A particle in a convex octagon

The vertices are A(0, 0), B(1, 0), C(9, 4), D(10, 6), E(10, 7), F(8, 8), G(3, 8) and H(2, 7). Bound the lowest eigenvalue λ of the continuum −∇² with hard walls.

Bounds are rounded outwards (lower ones down, upper ones up), and mean energies are rounded up. Gaps and errors come from the printed bounds.

Each side has a linear function d that vanishes on it, and a point's distance from it is d/|∇d|.

side | function | length | value at (5, 5) | length/distance
AB | d₁ = y | 1 | 5 | 1/5
BC | d₂ = 2y + 1 − x | 4√5 | 6 | 10/3
CD | d₃ = y + 14 − 2x | √5 | 9 | 5/9
DE | d₄ = 10 − x | 1 | 5 | 1/5
EF | d₅ = 24 − x − 2y | √5 | 9 | 5/9
FG | d₆ = 8 − y | 5 | 3 | 5/3
GH | d₇ = x + 5 − y | √2 | 5 | 2/5
HA | d₈ = 7x − 2y | √53 | 25 | 53/25

The area is S = 48.5, the perimeter P = 29.111, and the last column adds up to Q = 9.0311. As 7d₂ + 12d₆ + d₈ = 103, the inradius is R ≤ 103/(7√5 + 12 + √53) ≤ 2.949. With j = 2.4048255… the first zero of J₀, the classical inequalities for convex regions give:

name | inequality | bound
Hersch | λ ≥ (π/2R)² | 0.2837
Makai | λ ≥ (πP/4S)² | 0.2222
Faber–Krahn | λ ≥ πj²/S | 0.3746
Pólya–Szegő | λ ≤ j²Q/2S | 0.5385
Pólya | λ ≤ (πP/2S)² | 0.8890

Next, |∇ψ|² = (1/10)(∂xψ − 3∂yψ)² + (1/10)(3∂xψ + ∂yψ)². The longest chords in these directions are 2×(1, −3) (between G and (5, 2)) and (58/19)×(3, 1) (between D and (16/19, 56/19)). On a chord t×v, the squared derivative along v costs at least π²/t², so λ ≥ π²(1/40 + 361/33640) ≥ 0.3526.

Barta's bound is the infimum of −∇²φ/φ for a positive φ. With φ = d₁^0.2 d₂^0.8 d₃^0.2 d₄^0.7 d₅^0.1 d₆^0.8 d₇^0.1 d₈^0.9 that ratio is

0.16/d₁² + 0.8/d₂² + 0.8/d₃² + 0.21/d₄² + 0.45/d₅² + 0.16/d₆² + 0.18/d₇² + 4.77/d₈² − 0.64/(d₁d₂) − 0.08/(d₁d₃) + 0.08/(d₁d₅) + 0.32/(d₁d₆) + 0.04/(d₁d₇) + 0.72/(d₁d₈) − 1.28/(d₂d₃) − 1.12/(d₂d₄) + 0.48/(d₂d₅) + 2.56/(d₂d₆) + 0.48/(d₂d₇) + 15.84/(d₂d₈) − 0.56/(d₃d₄) + 0.32/(d₃d₆) + 0.12/(d₃d₇) + 5.76/(d₃d₈) − 0.14/(d₄d₅) + 0.14/(d₄d₇) + 8.82/(d₄d₈) − 0.32/(d₅d₆) − 0.02/(d₅d₇) + 0.54/(d₅d₈) − 0.16/(d₆d₇) − 2.88/(d₆d₈) − 1.62/(d₇d₈).

Exact Bernstein coefficients on 26 triangles show it to be at least 0.329. At (5, 5.3), where d = (5.3, 6.6, 9.3, 5, 8.4, 2.7, 4.7, 24.4), it is 0.3303. This bound is below Faber–Krahn's.

Crouzeix–Raviart elements prove λ₂ ≥ 0.889, so Temple's bound is mean − variance/(0.889 − mean). The trial states are d₁d₂d₃d₄d₅d₆d₇d₈ times a polynomial. The mean energy and variance below belong to the polynomial that is best for Temple, and Rayleigh's upper bound has its own.

degree | terms | mean | variance | Temple | Rayleigh | gap/Rayleigh | time
0 | 1 | 0.5967 | 0.165 | 0.0322 | 0.5967 | 95% | 10 ms
1 | 3 | 0.529355 | 0.110323 | 0.2225 | 0.5152 | 57% | 10 ms
2 | 6 | 0.54047 | 0.07604 | 0.3222 | 0.4887 | 34% | 10 ms
4 | 15 | 0.5360 | 0.0610 | 0.3631 | 0.4758 | 24% | 20 ms
6 | 28 | 0.5288 | 0.0502 | 0.3894 | 0.4719 | 17% | 40 ms
8 | 45 | 0.5237 | 0.04465 | 0.4014 | 0.47055 | 15% | 60 ms

Lehmann–Goerisch with 1341 quintic finite-element functions gives 0.4696552 ≤ λ ≤ 0.4696558. Measured from the latter, Temple's error at degree 8 is about 76 times Rayleigh's. At F, with 153.4°, ψ grows as r^1.17, but these polynomials as r².